The head of the 3 ← 0 band of ⁴⁴Ca⁷⁹Br

For the ²Σ⁺ state of ⁴⁴Ca⁷⁹Br, with electron spin ignored, let ρ = r/(2.649 Å) > 0 be the scaled bond length and z = 1 − 1/ρ. At rotational quantum number J, in cm⁻¹,

H_J = 0.0851(−d²/dρ² + J(J + 1)/ρ²) + V, V = 212300z² − 263000z³ − 183000z⁴ + 468000z⁵ + 11000000z⁶.

The constant B = 0.0851 belongs to the reduced mass 28.231 u. V was fitted to CCSD(T)/def2-TZVPP energies from 2.37 to 2.97 Å (rms error 0.7 cm⁻¹ about its unrounded minimum) and made to keep a single well outside that range; the rounded numbers define H_J.

Its eigenvalues are E(v, J), v = 0, 1, …. The R branch has lines R(J) = E(3, J + 1) − E(0, J). Find a J at which they stop rising and turn back, and prove it. All claims are about this model, not about experiment.

Bounds, including derived ones, are rounded outwards (lower ones down, upper ones up). Widths come from the rounded bounds, not all of which are printed.

An uncertified grid solution has rotational constants B₀ = 0.084919 and B₃ = 0.083836. With m = J + 1 the lines are then near 795.74 + 0.168755m − 0.001083m², highest at J ≈ 76.9. The centrifugal term −4Dm³, with D = 0.0851²/212300 = 3.41×10⁻⁸, moves this to 75.8, and the grid's own lines peak at J = 76. A proof needs opposite signs for

R(76) − R(75) = E(3, 77) − E(3, 76) − E(0, 76) + E(0, 75),
R(77) − R(76) = E(3, 78) − E(3, 77) − E(0, 77) + E(0, 76).

Upper bounds alone decide neither. Sharp lower bounds up to v = 3 need a rough one on v = 4. Sturm's theorem gives V ≥ 176000(z − 0.0015)² − 3 on z < 1. This Kratzer potential has the exact levels 176000·0.9985²·(1 − g/n²) − 3, with g = 176000/0.0851 = 2068155.11 and n = v + ½ + √(g + (J + ½)²). Hence E(4, 75) ≥ 1567.8 (n = 1444.588665), E(4, 76) ≥ 1580.5 (n = 1444.641438), E(4, 77) ≥ 1593.3 (n = 1444.694904) and E(4, 78) ≥ 1606.4 (n = 1444.749062).

At J = 77, the 4 functions ρ^(1561.4 + k) exp(−1550ρ), k = 0, 1, 2, 3, have Ritz values θ = 642.9700, 907.8651, 1171.0231, 1432.5248, rounded up. The residuals (H − θᵢ)φᵢ of the Ritz vectors have the Gram matrix

G ≈ [1.16564, −7.80561, 0.489151, 0.406465; −7.80561, 53.3019, −14.0037, 6.41285; 0.489151, −14.0037, 132.456, −34.1803; 0.406465, 6.41285, −34.1803, 257.756].

The distances to 1593.3 are d = 950.330, 685.435, 422.277, 160.775. Lehmann's lower bounds are the eigenvalues of the matrix form of Temple's formula,

θᵢδᵢⱼ − Gᵢⱼ/√(dᵢdⱼ) ≈ [642.9687, 0.0097, −0.0008, −0.0010; 0.0097, 907.7873, 0.0260, −0.0193; −0.0008, 0.0260, 1170.7093, 0.1312; −0.0010, −0.0193, 0.1312, 1430.9215],

namely E(0, 77) ≥ 642.9686, E(1, 77) ≥ 907.7873, E(2, 77) ≥ 1170.7092 and E(3, 77) ≥ 1430.9215.

The table's first two rows take their upper bounds from ρ^1561.4 to ρ^1564.4, times exp(−1550ρ), and each later row adds one power at either end. Widths of enclosures are relative to 2B = 0.1702, the spacing of lines near the band's origin. Bounds that are not printed are kept to 7 decimals. Lehmann's times leave out optimizing the Kratzer potential and the exponents.

lower bounds | width of E(0, 77) | width of E(3, 77) | R(76) − R(75) | R(77) − R(76) | time
Kratzer | 9650% | 47100% | [−97, 97] | [−97, 97] | 200 ms
Lehmann, 4 functions | 0.82% | 942% | [−1.7, 1.7] | [−1.7, 1.7] | 30 ms
Lehmann, 6 functions | 0.0031% | 918% | [−1.6, 1.6] | [−1.6, 1.6] | 30 ms
Lehmann, 8 functions | 5.9×10⁻⁵% | 1.3% | [−0.0020, 0.0026] | [−0.0042, 0.0003] | 40 ms
Lehmann, 10 functions | 5.9×10⁻⁵% | 0.020% | [0.000246, 0.000311] | [−0.002001, −0.001930] | 40 ms
Lehmann, 12 functions | 5.9×10⁻⁵% | 0.00059% | [0.0002783, 0.0002805] | [−0.0019649, −0.0019627] | 50 ms
Lehmann, 14 functions | 5.9×10⁻⁵% | 5.9×10⁻⁵% | [0.0002792, 0.0002796] | [−0.0019640, −0.0019636] | 60 ms

Both signs are first decided with 10 functions. The last row gives

J | E(0, J) | E(3, J + 1) | R(J)
75 | [617.1060716, 617.1060717] | [1419.3518920, 1419.3518921] | [802.2458203, 802.2458205]
76 | [629.9537264, 629.9537265] | [1432.1998262, 1432.1998263] | [802.2460997, 802.2460999]
77 | [642.9688163, 642.9688164] | [1445.2129523, 1445.2129524] | [802.2441359, 802.2441361]

So the R branch of ⁴⁴Ca⁷⁹Br turns back at J = 76, about 6.51 cm⁻¹ above the band's origin. The rigid estimate 76.9 is 1 line too late, and the corrected one, 75.8, names the right line.

Gaps and ratios use the printed bounds unless stated. Intermediate decimals and uncertified values are each rounded from full precision.